A particle in a polyiamond of 45 triangles

·· ·· ·· ·· ·· ·· ·· ▲A ·· ▲B ·· ▲C
·· ·· ·· ▼D ▲E ▼F ▲G ▼H ▲I ▼J ▲K ▼L
·· ▲M ▼N ▲O ▼P ▲Q ▼R ▲S ▼T ▲U ▼V ▲W
▲X ▼Y ▲Z ▼a ▲b ▼c ▲d ▼e ▲f ▼g ▲h ▼i
▼j ▲k ▼l ▲m ▼n ▲o ▼p ▲q ▼r ·· ·· ··
·· ·· ·· ·· ·· ▼s ·· ·· ·· ·· ·· ··

These equilateral triangles of side 1 are joined along their common edges. Bound the lowest eigenvalue λ₁ of the continuum −∇² with hard walls. Which corners limit the accuracy?

Bounds are rounded outwards (lower ones down, upper ones up), and the tabulated levels μ are rounded down. Gaps come from the printed bounds.

The area is 45√3/4, so Faber–Krahn gives λ₁ ≥ 0.9324. Along the three lattice directions, chord lengths ℓ are at most (6, 5, 4) in Q, R, S, T, U, b, c, d, e, f and g; (5, 5, 4) in G, H, I, n, o, p, q and r; (6, 4, 4) in O, P and a. Each chord costs at least π²/ℓ², |∇ψ|² is 2/3 of the three squared derivatives' sum, and no triangle, listed or not, has a smaller Σ1/ℓ² than the first, so λ₁ ≥ (2π²/3)(1/36 + 1/25 + 1/16) ≥ 0.8571.

Crouzeix–Raviart functions are linear on each triangle and match only at edge midpoints. Their lowest level μ obeys μu = 16u − 4s, where s sums u over the other edges of an edge's two triangles. By Collatz–Wielandt, the largest s/u for any positive u on the 56 inner edges bounds μ from below:

edge | u | s | s/u ≤
AH | 32 | 59 + 59 = 118 | 3.688
BJ | 25 | 53 + 37 = 90 | 3.600
CL | 6 | 22 | 3.667
DE | 24 | 34 + 55 = 89 | 3.709
EF | 34 | 24 + 55 + 47 = 126 | 3.706
EP | 55 | 24 + 34 + 63 + 83 = 204 | 3.710
FG | 47 | 34 + 59 + 81 = 174 | 3.703
GH | 59 | 32 + 47 + 81 + 59 = 219 | 3.712
GR | 81 | 47 + 59 + 96 + 98 = 300 | 3.704
HI | 59 | 32 + 59 + 53 + 76 = 220 | 3.729
IJ | 53 | 25 + 59 + 76 + 37 = 197 | 3.717
IT | 76 | 59 + 53 + 93 + 77 = 282 | 3.711
JK | 37 | 25 + 53 + 22 + 38 = 138 | 3.730
KL | 22 | 6 + 37 + 38 = 81 | 3.682
KV | 38 | 37 + 22 + 55 + 28 = 142 | 3.737
MN | 15 | 17 + 37 = 54 | 3.600
MY | 17 | 15 + 15 + 32 = 62 | 3.648
NO | 37 | 15 + 63 + 60 = 138 | 3.730
OP | 63 | 55 + 37 + 60 + 83 = 235 | 3.731
Oa | 60 | 37 + 63 + 53 + 71 = 224 | 3.734
PQ | 83 | 55 + 63 + 96 + 96 = 310 | 3.735
QR | 96 | 81 + 83 + 96 + 98 = 358 | 3.730
Qc | 96 | 83 + 96 + 87 + 93 = 359 | 3.740
RS | 98 | 81 + 96 + 93 + 96 = 366 | 3.735
ST | 93 | 76 + 98 + 96 + 77 = 347 | 3.732
Se | 96 | 98 + 93 + 91 + 77 = 359 | 3.740
TU | 77 | 76 + 93 + 55 + 61 = 285 | 3.702
UV | 55 | 38 + 77 + 61 + 28 = 204 | 3.710
Ug | 61 | 77 + 55 + 58 + 36 = 226 | 3.705
VW | 28 | 38 + 55 + 11 = 104 | 3.715
Wi | 11 | 28 + 13 = 41 | 3.728
XY | 15 | 17 + 6 + 32 = 55 | 3.667
Xj | 6 | 15 + 7 = 22 | 3.667
YZ | 32 | 17 + 15 + 53 + 34 = 119 | 3.719
Za | 53 | 60 + 32 + 34 + 71 = 197 | 3.717
Zl | 34 | 32 + 53 + 18 + 24 = 127 | 3.736
ab | 71 | 60 + 53 + 87 + 65 = 265 | 3.733
bc | 87 | 96 + 71 + 65 + 93 = 325 | 3.736
bn | 65 | 71 + 87 + 37 + 48 = 243 | 3.739
cd | 93 | 96 + 87 + 91 + 73 = 347 | 3.732
de | 91 | 96 + 93 + 73 + 77 = 339 | 3.726
dp | 73 | 93 + 91 + 50 + 39 = 273 | 3.740
ef | 77 | 96 + 91 + 58 + 42 = 287 | 3.728
fg | 58 | 61 + 77 + 42 + 36 = 216 | 3.725
fr | 42 | 77 + 58 + 22 = 157 | 3.739
gh | 36 | 61 + 58 + 13 = 132 | 3.667
hi | 13 | 11 + 36 = 47 | 3.616
jk | 7 | 6 + 18 = 24 | 3.429
kl | 18 | 34 + 7 + 24 = 65 | 3.612
lm | 24 | 34 + 18 + 37 = 89 | 3.709
mn | 37 | 65 + 24 + 48 = 137 | 3.703
no | 48 | 65 + 37 + 50 + 27 = 179 | 3.730
op | 50 | 73 + 48 + 27 + 39 = 187 | 3.740
os | 27 | 48 + 50 = 98 | 3.630
pq | 39 | 73 + 50 + 22 = 145 | 3.718
qr | 22 | 42 + 39 = 81 | 3.682

So μ ≥ 16 − 4×187/50 = 26/25, from op. Liu's bound 1/λ₁ ≤ 1/μ + (0.1893h)² allows for what such functions miss on triangles of side h. With h = 1 it gives λ₁ ≥ 1.002. From above, take a continuous piecewise linear ψ with these values on the lattice with h = 1/2, where dots lie on the wall:

                                 ·       ·       ·
                               ·   ·   ·   ·   ·   ·
             ·   ·   ·   ·   ·   3   ·   2   ·   0   ·
               ·   3   6   7   9   8   6   4   2   ·
         ·   ·   ·   8  13  14  14  12   9   5   ·
       ·   3   6  10  15  18  18  16  13   9   4   ·
     ·   4   7  12  16  19  20  18  15  10   6   2   ·
   ·   3   6  10  14  17  19  18  14   9   5   2   ·
 ·   2   4   7  10  13  14  14  12   7   ·   ·   ·
   ·   2   3   5   7   8   9   7   5   ·
     ·   ·   ·   ·   ·   3   ·   ·   ·
                       ·   ·
                         ·

With Σψ² = 7497 and Σψψ′ = 20654 over neighbouring pairs, λ₁ ≤ 32(22491 − 20654)/(22491 + 20654) ≤ 1.363. On finer meshes, the same two methods give:

h | edges | μ | lower | upper | gap/upper | time
1/2 | 247 | 1.204 | 1.191 | 1.350 | 12% | 20 ms
1/4 | 1034 | 1.2427 | 1.239 | 1.296 | 4.4% | 30 ms
1/8 | 4228 | 1.257 | 1.256 | 1.278 | 1.7% | 80 ms
1/16 | 17096 | 1.26309 | 1.2628 | 1.2710 | 0.65% | 1.1 s (also bounding λ₂ to λ₅)

The finest mesh also proves λ₂ ≥ ρ = 2.35. For a normalized trial state u of energy Λ < ρ and a field σ with div σ = −Λu, let η² = ∫|σ − ∇u|². Lehmann–Goerisch gives 1/λ₁ ≤ 1/Λ + ρη²/(Λ²(ρ − Λ)).

degree | triangles | η² | lower | upper Λ | gap/upper | time
2 | 180 | 0.015 | 1.245 | 1.278 | 2.6% | 10 ms
4 | 180 | 0.0036 | 1.2613 | 1.26911 | 0.62% | 30 ms
2 | 348, graded | 0.00203 | 1.2642 | 1.26868 | 0.35% | 20 ms
4 | 516, graded | 1.71×10⁻⁵ | 1.266851 | 1.266889 | 0.0030% | 80 ms

At a corner of angle θ, ψ grows as r to the power 180°/θ. With degree 4 and no grading, the small triangles that touch singular corners hold these shares of η²:

corner shared by | angle | exponent | share
DENOP | 300° | 3/5 | 44.6%
ABHIJ | 300° | 3/5 | 26.2%
fghr | 240° | 3/4 | 6.6%
BCJKL | 300° | 3/5 | 5.5%
AFGH | 240° | 3/4 | 5.4%
opqs | 240° | 3/4 | 5.0%
mnos | 240° | 3/4 | 4.5%
KLVW | 240° | 3/4 | 1.8%
the other seven together | – | – | 0.1%

The rest of the mesh holds 0.3%.